First hole band in a continuum model of alternately twisted trilayer WSe₂ at 2.5°

Take a moiré period of 7.6 nm and a mass of 0.43 mₑ, rounded so that a wave p = (h, j), in reciprocal vectors 60° apart, costs 81|p|² = 81(h² + hj + j²) meV. Summing over g = (1, 0), (−1, 1), (0, −1), and with illustrative couplings, one valley's holes see −16 Σ cos(g·r + 75°) in layer 1, −32 Σ cos(g·r − 75°) in layer 2 and −16 Σ cos(g·r + 75°) in layer 3. Tunnelling out of layer 2 multiplies by −24 Σ exp(iq·r), over q = (−1/3, −1/3), (2/3, −1/3), (−1/3, 2/3). Bloch vector k has p = k + G + K in layers 1 and 3 and k + G − K in layer 2, with K = (1/3, 1/3). G is any reciprocal vector. With bands E₁(k) ≤ E₂(k) ≤ …, bound the first one's width W and the gap Δ = min E₂ − max E₁, and test whether the band is topological.

Bounds not marked as approximate are rounded outwards (lower ones down, upper ones up), scaled squared distances up and margins down. Percentages and bounds on W and Δ come from the printed numbers.

The potential is at least −67.9 and the tunnelling at most 101.9 in norm, so H ≥ 81|p|² − 169.8. Using that on the waves beyond a cutoff, in the Schur complement, gives a lower matrix to set against Ritz's. At Γ and ±K, combine each wave with its turns by 120°, which takes (1, 0) to (−1, 1), and by 240°, weighted by 1, ωᵐ and ω²ᵐ, with ω = exp(2πi/3). H conserves this rotation index m, and the waves with |p|² ≤ 1/3 give these small matrices:

k | m | layer: diagonal entry | size of coupling | lowest level ≤ | with more waves
Γ | 0 | 1: 27 − 16 cos 75° ≈ 22.86; 2: 27 − 32 cos 75° ≈ 18.72; 3: 27 − 16 cos 75° ≈ 22.86 | 48, 48 | −47.12 | [−58.91, −58.90]
Γ | 1 | 1: 27 − 16 cos 195° ≈ 42.455; 2: 27 − 32 cos 195° ≈ 57.910; 3: 27 − 16 cos 195° ≈ 42.455 | 24, 24 | 15.38 | [−14.29, −14.28]
Γ | 2 | 1: 27 − 16 cos 315° ≈ 15.69; 2: 27 − 32 cos 315° ≈ 4.37; 3: 27 − 16 cos 315° ≈ 15.69 | 24, 24 | −24.37 | [−29.72, −29.71]
K | 0 | 1: 27 − 16 cos 75° ≈ 22.86; 2: 0; 3: 27 − 16 cos 75° ≈ 22.86 | 24√3, 24√3 | −48.45 | [−64.76, −64.75]
K | 1 | 1: 27 − 16 cos 315° ≈ 15.69; 3: 27 − 16 cos 315° ≈ 15.69 | 0 | 15.69 | [−11.21, −11.20]
K | 2 | 1: 27 − 16 cos 195° ≈ 42.455; 3: 27 − 16 cos 195° ≈ 42.455 | 0 | 42.46 | [−5.93, −5.92]
−K | 0 | 1: 0; 2: 27 − 32 cos 75° ≈ 18.72; 3: 0 | 24√3, 24√3 | −50.16 | [−63.77, −63.76]
−K | 1 | 2: 27 − 32 cos 315° ≈ 4.373 | – | 4.38 | [−22.08, −22.07]
−K | 2 | 2: 27 − 32 cos 195° ≈ 57.91 | – | 57.91 | [−2.61, −2.60]

In the whole zone |k| ≤ 1/√3, and one lower matrix serves for all levels below −10 if the omitted waves lie higher:

waves | omitted waves at least | upper − lower for E₁ and E₂ at the corners
36 | 81(√(13/3) − 1/√3)² − 169.8 ≈ 14 | up to about 40
63 | 81(√(19/3) − 1/√3)² − 169.8 ≈ 135 | up to about 0.16
108 | 81(√(31/3) − 1/√3)² − 169.8 ≈ 394 | up to about 0.00037

The rotations and a mirror with complex conjugation leave 1/6 of the zone, a triangle with corners Γ = (0, 0), K′ = (2/3, −1/3) and K = (1/3, 1/3) (K′ is equivalent to −K). Cut it into cells, and let μ ≤ E₁ be the lower matrix's least eigenvalue. For any point c, μ − 81|k − c|² is concave in k, so its least value at the corners bounds the whole cell. With rounded entries, four triangles give E₁ ≥ −68.58:

corners | μ there | c | 81 × squared distance to c | least difference
Γ, (1/3, −1/6), (1/6, 1/6) | −58.91, −62.00, −62.42 | (0.24, 0.01) | 4.87, 1.90, 1.50 | −63.92
(1/6, 1/6), (1/3, −1/6), K | −62.42, −62.00, −64.76 | (0.33, 0.12) | 1.72, 6.58, 3.75 | −68.58
(1/3, −1/6), (1/2, 0), K | −62.00, −63.77, −64.76 | (0.33, 0.12) | 6.58, 1.86, 3.75 | −68.58
(1/3, −1/6), K′, (1/2, 0) | −62.00, −63.77, −63.77 | (0.54, −0.17) | 3.41, 1.79, 1.92 | −65.69

From above, freeze each cell's lowest state at its centre. Its energy is convex in k, so the corners prove E₁ ≤ −55.63:

corners | frozen state's energy there
Γ, (1/3, −1/6), (1/6, 1/6) | −55.66, −59.18, −59.49
(1/6, 1/6), (1/3, −1/6), K | −61.72, −55.63, −60.84
(1/3, −1/6), (1/2, 0), K | −56.58, −63.23, −59.92
(1/3, −1/6), K′, (1/2, 0) | −60.36, −61.79, −61.36

E₂ is bounded from below like E₁, after adding to the lower matrix a large multiple of the projector on the centre's lowest state, which has rank one. Conversely, E₁ ≤ −64.75514 at K, E₁ ≥ −58.90041 at Γ and E₂ ≤ −29.71212 at Γ, so Δ ≤ 29.18829 and W ≥ 5.85473. The slack is the distance to that, as a share of it. Now bisect the worst cell repeatedly, each half keeping its parent's bound if that is better. Here the corner values and distances aren't rounded.

triangles, at most | min E₁ ≥ | max E₁ ≤ | min E₂ ≥ | W ≤ | slack | time
4 | −68.54 | −55.63 | −30.89 | 12.91 | 121% | 0.3 s
16 | −64.86 | −58.83 | −29.72 | 6.03 | 3.0% | 1.2 s
64 | −64.75527 | −58.90039 | −29.71249 | 5.85488 | 0.0026% | 3.3 s

So 5.85473 ≤ W ≤ 5.85488 and 29.18790 ≤ Δ ≤ 29.18829 meV. The band is isolated, with Δ/W ≥ 4.9, and has m = 0, 0 and 0 at Γ, K and −K. Up to sign, their sum is the Chern number modulo 3, so that is a multiple of 3, perhaps zero.

As the phase varies from its 75°, these are the lowest state's m and the least margin by which it lies below the next:

phase | Γ | K | −K
10° | 0, by 66 | 0, by 76 | 0, by 76
40° | 0, by 55 | 0, by 69 | 0, by 66
70° | 0, by 33 | 0, by 55 | 0, by 45
100° | 0, by 8.8 | 0, by 43 | 0, by 23
130° | 2, by 6.5 | 0, by 37 | 0, by 13
160° | 2, by 8.3 | 0, by 34 | 0, by 17

So bands 1 and 2 touch at Γ between 100 and 130°.